Ground state of 22 particles with the logarithmic repulsion −ln r in a 2D quartic trap

22 identical classical particles move in 2 dimensions, each with the energy U = ρ⁴/4 at distance ρ from the centre. Each of the 231 pairs adds v = −ln r, with r the straight-line distance. Enclose the lowest energy E₀ over all configurations.

Bounds are rounded outwards (lower ones down, upper ones up). Gaps come from the printed bounds.

The tangent in r² at r = 2.61 gives v ≥ −0.45936 − 0.073399r² (rounded outwards). As Σ_pairs r² ≤ 22 Σρ², each particle is left with U − 1.614778ρ² ≥ −2.6076, and E₀ ≥ −163.5. A regular 22-gon at ρ = 1.8 has the distances 0.512, 1.014, 1.495, 1.946, 2.357, 2.721, 3.029, 3.275, 3.454, 3.563, 3.6. Unrounded, they give v = 0.66878, −0.014137, −0.40246, −0.66593, −0.85760, −1.0009, −1.1081, −1.1862, −1.2396, −1.2707, −1.2809, with U = 2.6244, so E₀ ≤ −112.04.

The best of 600 numerical descents (one mirror line), with its particles grouped by ρ, and with distances and energies from the unrounded positions:
particles | ρ | azimuths φ (°) | nearest r | ΣU | Σv within
5 | 1.21 to 1.23 | 32 103 177 247 321 | 0.73 to 0.76 | 2.75440 | −5.99715
17 | 1.85 to 1.94 | 0 21 44 64 84 107 128 148 169 192 212 232 255 276 296 318 340 | 0.64 to 0.71 | 54.99560 | −111.08479
Pairs between rows add −54.55799. The total, verified and rounded up, gives E₀ ≤ −113.889.

Let K(x, x′) = Σ_m K_m(ρ, ρ′) cos m(φ − φ′). If each K_m is a positive semidefinite form in a few functions of ρ, then Σ_ij K, with i = j included, is a sum of squares. Subtracting it and sharing the one-body terms among the pairs gives E₀ ≥ 231 min [v − 2K(x, x′) + W(x) + W(x′)] with W = [U − K(x, x)]/21. With functions adapted to the trial configuration above, a semidefinite program picks K at sampled positions, and the minimum is then bounded rigorously on small cells, and far out by the growth of U. Its dual, the relaxed optimum, is a pair distribution that no configuration need have. The table gives its (uncertified) particle count and mean ρ in zones cut midway between the rows above. Gaps are relative to 22a|v′(a)| = 22.0, with a = 0.671 the median nearest distance.
functions for m = 0, 1, … | relaxed optimum | lower bound | gap | seconds
3 2 1 1 1 | 0.46 at 1.19, 21.54 at 1.82 | −123.66 | 44% | 6.8
4 3 2 2 1 1 1 1 | 2.2 at 1.05, 19.8 at 1.84 | −116.40 | 11% | 7.6
6 4 4 3 3 2 2 2 1 1 1 | 4.32 at 1.23, 17.68 at 1.88 | −114.447 | 2.5% | 9.4
8 6 5 5 4 4 4 3 3 3 2 2 2 1 1 1 1 | 5.11 at 1.24, 16.89 at 1.9 | −113.966 | 0.35% | 18
10 8 8 7 7 6 6 6 5 5 4 4 4 3 3 2 2 2 2 1 1 1 1 | 5.2 at 1.24, 16.8 at 1.9 | −113.923 | 0.15% | 40

A harmonic costs nothing on a thin ring where its own sum vanishes. On the trial's largest row, the unrounded angles give Σ_ij cos m(φ − φ′) = 0.0002, 0.005, 0.0005, 0.0001, 0.62, 0.0003, 0.05, 0.0002, 0.0008, 0.06, 0.002, 3.27, 0.003, 0.03 for m = 1 to 14. Most of the best kernel's gap of 0.034 is lost in passing from sampled positions to whole cells.

The number n of particles with ρ < 1.5625 is 5 in the trial and 5.2 in the best kernel's relaxed optimum. Once n is fixed, pairs with two, one or no particles there can have separate minima. For n = 5 a new kernel gives 10 × (−0.495806) + 85 × (−0.493707) + 136 × (−0.492599) ≥ −113.917. One more kernel is made for n = 0 to 4 together and one for n = 6 to 22 together (125 s in all), and each n takes the best bound from any kernel, the earlier ones included:
n | E, at least
0 to 2 | −113.697
3 | −113.774
4 | −113.853
5 | −113.917
6 | −113.893
7 | −113.845
8 to 22 | −113.797
Bounds above −113.889 rule out all but n = 5 and 6 for a ground state. In all, −113.917 ≤ E₀ ≤ −113.889, a gap of 0.13% against the tangent's 226%.